Moment hierarchy for the spin-1/2 Heisenberg model on the trellis lattice with the diagonals of its squares, J = (1, 1, −1, −0.3)

Spins 1/2 sit on the infinite trellis lattice with the diagonals of its squares. Its 2D cell has two sites (A1, A2), and A1(1,0) is A1 shifted by (1,0) cells. Each cell's seven bonds form four symmetry classes:
class 1, J₁ = 1: A1–A1(1,0), A2–A2(1,0) (making chains)
class 2, J₂ = 1: A1–A2(0,−1), A1–A2(1,−1) (making chains)
class 3, J₃ = −1: A1–A2 (making dimers)
class 4, J₄ = −0.3: A1–A2(1,0), A1–A2(−1,0) (diagonals, making chains)
H = Σ J Sᵢ·Sⱼ counts each bond once, with ħ = 1. Bound the ground-state energy per site, e.

Bounds and proved ranges are rounded outwards (lower ends down, upper ends up). Gaps and percentages come from the printed numbers.

Let c₁, c₂, c₃, c₄ be the means of ⟨S·S⟩ over each class. Then e = c₁ + c₂ − 0.5 c₃ − 0.3 c₄. Adding angular momenta shows −c₃ ≥ −1/4 on a bond, −c₄ ≥ −1/4 on a bond, 2c₁ ≥ −1 on a two-arm star (A1, A1(1,0), A1(−1,0)) and c₁ + 2c₂ ≥ −3/4 on a triangle (A1, A1(−1,0), A2(0,−1)). Multiplying by 0.5, 0.3, 0.25 and 0.5 and summing gives e ≥ −0.8250.

Any state bounds e from above. These repeat a unit along the given cell vectors, perhaps with commuting or disjoint gates on top, so that interval arithmetic can evaluate them on the infinite lattice.
optimized unit | repeated by | e ≤
20 unentangled spins | (5,0) (1,−2) | −0.3438
20 spins with 70 commuting gates exp(−iθSᶻSᶻ), one a bond, in local axes | (5,0) (1,−2) | −0.4567
one 16-site cluster | (3,1) (2,−2) | −0.4744
one 14-site cluster joined by one 4-site gate | (3,1) (1,−2) | −0.4872

The matrix ⟨P†Q⟩ over any list of operators is positive semidefinite in every state. A ground state averaged over symmetries keeps its energy, so entries can be equated under translations and 4 point operations, and many vanish or coincide by spin symmetries and time reversal. Optimizing over the remaining entries, or moments, is a semidefinite program, whose dual certificate is verified in interval arithmetic. The list is centred on A1, with 1 included, and reach is the sum of an operator's sites' distances from the centre, in bonds. For example, with A1, A1(1,0), A2(0,−1) as sites 0 to 2, the matrix's real part, summed over components, includes
P \ Q | S₀ | S₁ | S₂ | iS₀×S₁ | iS₀×S₂
S₀ | 3/4 | c₁ | c₂ | −c₁ | −c₂
S₁ | c₁ | 3/4 | ⟨S₁·S₂⟩ | c₁ | 0
S₂ | c₂ | ⟨S₁·S₂⟩ | 3/4 | 0 | c₂
iS₀×S₁ | −c₁ | c₁ | 0 | 3/8 − (1/2)c₁ | (1/2)⟨S₁·S₂⟩
iS₀×S₂ | −c₂ | 0 | c₂ | (1/2)⟨S₁·S₂⟩ | 3/8 − (1/2)c₂

rung | operators added (how many) | moments | e ≥ | relative gap to −0.4872 | uncertified c₁, c₂, c₃, c₄ | seconds
1 | Sᵢ to reach 1 (8) | 9 | −1.0340 | 112% | −0.559, −0.268, 0.750, −0.559 | <0.1
2 | Sᵢ to reach 3 (43) | 59 | −1.0340 | 112% | −0.558, −0.268, 0.750, −0.558 | <0.1
3 | Sᵢ·Sⱼ on bonds to reach 4 (56) | 228 | −0.6701 | 38% | −0.510, −0.120, 0.116, −0.060 | 0.1
4 | Sᵢ×Sⱼ on bonds to reach 3 (40) | 438 | −0.5603 | 15% | −0.372, −0.147, 0.131, −0.079 | 0.2
5 | rank-2 SᵢSⱼ on bonds to reach 3 (40) | 438 | −0.5603 | 15% | −0.372, −0.147, 0.131, −0.079 | 0.3
6 | products of spins two steps apart to reach 2 (78) | 1018 | −0.5535 | 14% | −0.378, −0.137, 0.125, −0.079 | 0.9
7 | three-spin products to reach 2 (84) | 1288 | −0.5404 | 11% | −0.363, −0.135, 0.132, −0.079 | 2
8 | Sᵢ·Sⱼ on bonds to reach 6 (121); Sᵢ×Sⱼ on bonds to reach 4 (56); rank-2 SᵢSⱼ on bonds to reach 4 (56); products of spins two steps apart to reach 3 (174); three-spin products to reach 3 (228) | 4326 | −0.5309 | 9.0% | −0.357, −0.135, 0.128, −0.083 | 34
Rank 2 is the symmetric traceless part of the tensor product, and pairs two steps apart get all three products. Three-spin products live on connected triples, as Sᵢ(Sⱼ·Sₖ) and Sᵢ·(Sⱼ×Sₖ). The levels of a two-arm star require 2c₁ ≥ −1, but rungs 1, 2 and 3 have −1.118, −1.116 and −1.020. Rung 4 has −0.744.

Starting from rung 7's −0.5404, each group of operators is either dropped or extended by one shell, and the extensions' gains were used to choose rung 8:
operators | e ≥ if dropped | next reach (how many) | moments | e ≥ if extended
Sᵢ | −0.5492 | 4 (71) | 1978 | −0.5400
Sᵢ·Sⱼ on bonds | −0.5412 | 5 (98) | 1634 | −0.5389
Sᵢ×Sⱼ on bonds | −0.5492 | 4 (56) | 1552 | −0.5398
rank-2 SᵢSⱼ on bonds | −0.5404 | 4 (56) | 1552 | −0.5404
products of spins two steps apart | −0.5463 | 3 (174) | 2021 | −0.5384
three-spin products | −0.5535 | 3 (228) | 2750 | −0.5343
Dropping three-spin products costs most, 0.0131 or 25% of that rung's gap. Of the extensions that were run, that of three-spin products gains most, 0.0061 or 11% of that rung's gap. Adding Sᵢ·Sⱼ on bonds gained 0.3639 at first, but only 0.0008 of that is lost by dropping them now.

Rung 8 raises the −0.8250 worked out above to −0.5309, with a separate certificate that isn't printed. So −0.5309 ≤ e ≤ −0.4872, which is 0.1434 to 0.1871 below the unentangled state's −0.3438. Diagonalizing 20 sites with periods (5,0) (1,−2) gives an uncertified −0.5216. Minimizing and maximizing a mean under rung 7 and e ≤ −0.4872 bounds it too.
symmetry-averaged mean | rung 8, uncertified | best trial state | proved range
c₁ | −0.357 | −0.358 | −0.467 to −0.088
c₂ | −0.135 | −0.105 | −0.312 to −0.002
c₃ | 0.128 | 0.106 | not run
c₄ | −0.083 | −0.096 | −0.279 to 0.139
S·S on A1–A2(−1,−1) (2 steps) | 0.142 | not run | −0.058 to 0.244
S·S on A1–A1(0,1) (2 steps) | −0.050 | not run | −0.186 to 0.067
S·S on A1–A2(−2,−1) (3 steps) | −0.156 | not run | ≥ −0.418
S·S on A1–A2(1,−2) (3 steps) | 0.128 | not run | not run
S·S on A1–A2(−3,−1) (4 steps) | 0.173 | not run | not run

At other values of J₄, rung 7 and a state with commuting gates, its repeating unit and angles chosen afresh for each row, give these bounds, beside the rung's uncertified means:
J₄ | e ≥ | e ≤ | relative gap | c₁ | c₂ | c₃ | c₄ | S·S on A1–A2(−1,−1)
−0.9 | −0.5705 | −0.4840 | 18% | −0.34 | −0.14 | −0.06 | 0.13 | 0.11
−0.7 | −0.5478 | −0.4539 | 21% | −0.34 | −0.14 | −0.01 | 0.09 | 0.12
−0.5 | −0.5353 | −0.4196 | 28% | −0.35 | −0.15 | 0.06 | 0.03 | 0.14
−0.1 | −0.5657 | −0.4938 | 15% | −0.38 | −0.11 | 0.18 | −0.17 | 0.14
0.1 | −0.6055 | −0.5344 | 13% | −0.38 | −0.10 | 0.21 | −0.23 | 0.13
0.5 | −0.7117 | −0.6286 | 13% | −0.37 | −0.08 | 0.23 | −0.30 | 0.10